A correlation in the Ising antiferromagnet in a field on the ruby lattice

The infinite ruby lattice has sites A to F in each cell (x,y). The bonds are A–B, A–C, A–D(−1,0), A–E(0,−1), B–C, B–D, B–F(0,−1), C–E, C–F(−1,0), D–E, D–F, E–F and their translates, where a bare letter means cell 0. Each site has a spin + or −, and δᵢⱼ is 1 for equal spins and 0 otherwise, while uᵢ is 1 for + and 0 for −. The Boltzmann weight has a factor (2/3)^δᵢⱼ for each bond and (4/3)^uᵢ for each site. Up to a shift of the energy's zero, that is H = −ΣJσᵢσⱼ − hΣσᵢ with βJ = −0.203 and βh = 0.144. Bound ⟨δᵢⱼ⟩ on sites D and F, averaged over the lattice's symmetries, in any periodic Gibbs state.

Bounds are rounded outwards (lower ones down, upper ones up), and the gaps between them come from the printed numbers.

Averaging over lattice symmetries keeps a state Gibbs. In a Gibbs state any finite set of free sites has Boltzmann probabilities given its boundary (the Dobrushin–Lanford–Ruelle equations), but the boundary's distribution is unknown. So any quantity's average lies between its least and greatest conditional mean, and terms that average to zero by symmetry may be added to it first. The tables give these conditional means, with one boundary state for each distinct row of means, and in each ⟨X⟩ is the wanted average.

Let site 0 = A be free, with the boundary 1 = B, 2 = C, 3 = D(−1,0), 4 = E(0,−1). Take X = (δ₀₁ + δ₀₂)/2, Y = δ₁₂, V = u₀ and W = (u₁ + u₂)/2. By symmetry ⟨X⟩ = ⟨Y⟩ and ⟨V⟩ = ⟨W⟩.
boundary | odds +:− | X | Y | V | W | X − (10/41)(X − Y) + (1/28)(V − W) | X − (1/38)(X − Y) + (4/29)(V − W)
++++ | 64:243 | 64/307 | 1 | 64/307 | 1 | 0.373 | 0.120
+++− | 16:27 | 16/43 | 1 | 16/43 | 1 | 0.503 | 0.302
++−− | 4:3 | 4/7 | 1 | 4/7 | 1 | 0.661 | 577/1102
+−++ | 16:27 | 1/2 | 0 | 16/43 | 1/2 | 0.373 | 0.469
+−+− | 4:3 | 1/2 | 0 | 4/7 | 1/2 | 0.381 | 0.497
+−−− | 3:1 | 1/2 | 0 | 3/4 | 1/2 | 0.387 | 0.521
−−++ | 4:3 | 3/7 | 1 | 4/7 | 0 | 0.588 | 0.522
−−+− | 3:1 | 1/4 | 1 | 3/4 | 0 | 0.460 | 0.373
−−−− | 27:4 | 4/31 | 1 | 27/31 | 0 | 0.37257 | 0.272
X − (10/41)(X − Y) + (1/28)(V − W) is least at −−−−, so ⟨X⟩ ≥ 0.3725. X − (1/38)(X − Y) + (4/29)(V − W) is greatest at ++−−, so ⟨X⟩ ≤ 577/1102.

Let sites 0 = A and 1 = B be free, with the boundary 2 = C, 3 = D(−1,0), 4 = E(0,−1), 5 = D, 6 = F(0,−1). Take X = δ₀₁, Y = (δ₀₂ + δ₁₂)/2 and V = δ₄₆. By symmetry ⟨X⟩ = ⟨Y⟩ and ⟨X⟩ = ⟨V⟩.
boundary | odds ++:+−:−+:−− | X | Y | V | X − (13/37)(X − Y) + (1/38)(X − V) | X − (1/3)(X − Y) + (2/27)(X − V)
+++++ | 1024:3888:3888:6561 | 0.4938 | 0.3198 | 1 | 0.419 | 0.398
++++− | 256:432:972:729 | 0.412 | 0.401 | 0 | 0.419 | 0.439
+++−+ | 256:432:972:729 | 0.41231 | 0.40100 | 1 | 0.39287 | 0.365
+++−− | 64:48:243:81 | 145/436 | 419/872 | 0 | 0.393 | 0.407
++−+− | 64:108:108:81 | 145/361 | 172/361 | 1 | 0.412 | 0.382
++−−+ | 64:108:108:81 | 145/361 | 172/361 | 0 | 0.439 | 0.456
++−−− | 16:12:27:9 | 25/64 | 71/128 | 1 | 0.432 | 0.400
+−+−− | 16:12:27:9 | 25/64 | 71/128 | 0 | 0.459 | 0.474
+−−−− | 4:3:3:1 | 5/11 | 7/11 | 1 | 0.504 | 47/99
−++++ | 64:108:108:81 | 145/361 | 189/361 | 1 | 0.429 | 0.398
−+++− | 16:12:27:9 | 25/64 | 57/128 | 0 | 0.420 | 0.438
−++−+ | 16:12:27:9 | 25/64 | 57/128 | 1 | 0.394 | 0.364
−++−− | 48:16:81:12 | 60/157 | 121/314 | 0 | 0.393 | 0.412
−+−+− | 4:3:3:1 | 5/11 | 4/11 | 1 | 0.408 | 0.384
−+−−+ | 4:3:3:1 | 5/11 | 4/11 | 0 | 0.435 | 0.458
−+−−− | 36:12:27:4 | 40/79 | 47/158 | 1 | 0.420 | 0.400
−−+−− | 36:12:27:4 | 40/79 | 47/158 | 0 | 0.446 | 0.474
−−−−− | 81:27:27:4 | 85/139 | 31/139 | 1 | 0.465 | 0.453
X − (13/37)(X − Y) + (1/38)(X − V) is least at +++−+, so ⟨X⟩ ≥ 0.3928. X − (1/3)(X − Y) + (2/27)(X − V) is greatest at +−−−−, so ⟨X⟩ ≤ 47/99.

Let sites 0 = A, 1 = B and 2 = C be free, with the boundary 3 = D(−1,0), 4 = E(0,−1), 5 = D, 6 = F(0,−1), 7 = E, 8 = F(−1,0). Take X = (δ₀₁ + δ₀₂ + δ₁₂)/3, Y = (δ₃₈ + δ₄₆ + δ₅₇)/3, V = (u₀ + u₁ + u₂)/3 and W = (u₃ + u₄ + u₅ + u₆ + u₇ + u₈)/6. By symmetry ⟨X⟩ = ⟨Y⟩ and ⟨V⟩ = ⟨W⟩.
boundary | X | Y | V | W | X + (1/692)(X − Y) − (1/24)(V − W) | X + (2/41)(X − Y) − (2/37)(V − W)
++++++ | 0.4396 | 1 | 0.4119 | 1 | 0.463 | 0.4441
+++++− | 0.419 | 2/3 | 0.458 | 5/6 | 0.434 | 0.427
++++−− | 0.4009 | 1/3 | 0.4962 | 2/3 | 0.408 | 0.413
+++−+− | 0.414 | 1/3 | 0.504 | 2/3 | 0.421 | 0.427
+++−−− | 185/451 | 0 | 0.545 | 1/2 | 0.409 | 0.428
++−+−+ | 0.414 | 1 | 0.504 | 2/3 | 0.420 | 0.394
++−+−− | 185/451 | 2/3 | 0.5445 | 1/2 | 0.40797 | 0.395
++−−−− | 0.419 | 1/3 | 0.589 | 1/3 | 0.408 | 0.409
+−+−+− | 20/47 | 2/3 | 361/658 | 1/2 | 0.423 | 0.411
+−+−−− | 215/493 | 1/3 | 291/493 | 1/3 | 0.426 | 0.427
+−−++− | 20/47 | 0 | 361/658 | 1/2 | 0.424 | 0.444
+−−−−+ | 215/493 | 1 | 291/493 | 1/3 | 0.425 | 0.395
+−−−−− | 125/271 | 2/3 | 172/271 | 1/6 | 0.441 | 0.426
−−−−−− | 55/109 | 1 | 297/436 | 0 | 0.475 | 0.444
X + (1/692)(X − Y) − (1/24)(V − W) is least at ++−+−−, so ⟨X⟩ ≥ 0.4079. X + (2/41)(X − Y) − (2/37)(V − W) is greatest at ++++++, so ⟨X⟩ ≤ 0.4441.

Using every such identity gives a linear program for the boundary states' probabilities. Each row below adds one set of free sites, which replaces any that it contains. Gaps are relative to |⟨δᵢⱼ⟩ − 1/2|, the distance from random states, which is 0.0791 at the last row's midpoint.
region added | unknowns | ⟨δᵢⱼ⟩ ≥ | ⟨δᵢⱼ⟩ ≤ | gap | time
each single site | 10 | 0.377 | 0.506 | 163% | <0.01 s
A, B | 20 | 0.401 | 0.445 | 56% | <0.01 s
D(−1,0), A | 56 | 0.405 | 0.444 | 49% | 0.01 s
A, B, C | 52 | 0.411 | 0.444 | 42% | 0.01 s
E(0,−1), A, B | 80 | 0.411 | 0.431 | 25% | 0.02 s
E(0,−1), F(0,−1), A, B | 40 | 0.411 | 0.431 | 25% | 0.01 s
D(−1,0), F(−1,0), A, B, C | 72 | 0.4173 | 0.4248 | 9.5% | 0.02 s
D(−1,0), E(−1,0), F(−1,0), A, B, C | 76 | 0.4185 | 0.4236 | 6.4% | 0.03 s
B(−1,0), C(−1,0), D(−1,0), E(−1,0), F(−1,0), A, C | 212 | 0.4197 | 0.4222 | 3.2% | 0.2 s
D(0,−1), E(0,−1), F(0,−1), A(1,−1), B(1,−1), C(1,−1), A, B | 512 | 0.42045 | 0.42143 | 1.2% | 3 s

In row 8, the range is [0.3839, 0.4662] from one region and its own symmetries alone, [0.3935, 0.4531] with identities between single sites and [0.4182, 0.4238] with those between pairs. The largest shifts, in total variation, that each neighbour alone can cause in a site's distribution sum to as much as 4×60/301 ≈ 0.797, so Dobrushin's criterion proves the Gibbs state unique. With the weight (2/3)^(δᵢⱼ) changed to w^(δᵢⱼ), row 8 gives [0.3438, 0.3667] at w = 1/3, [0.3749, 0.3899] at w = 1/2, [0.4551, 0.4562] at w = 4/5 and [0.4756, 0.4760] at w = 7/8.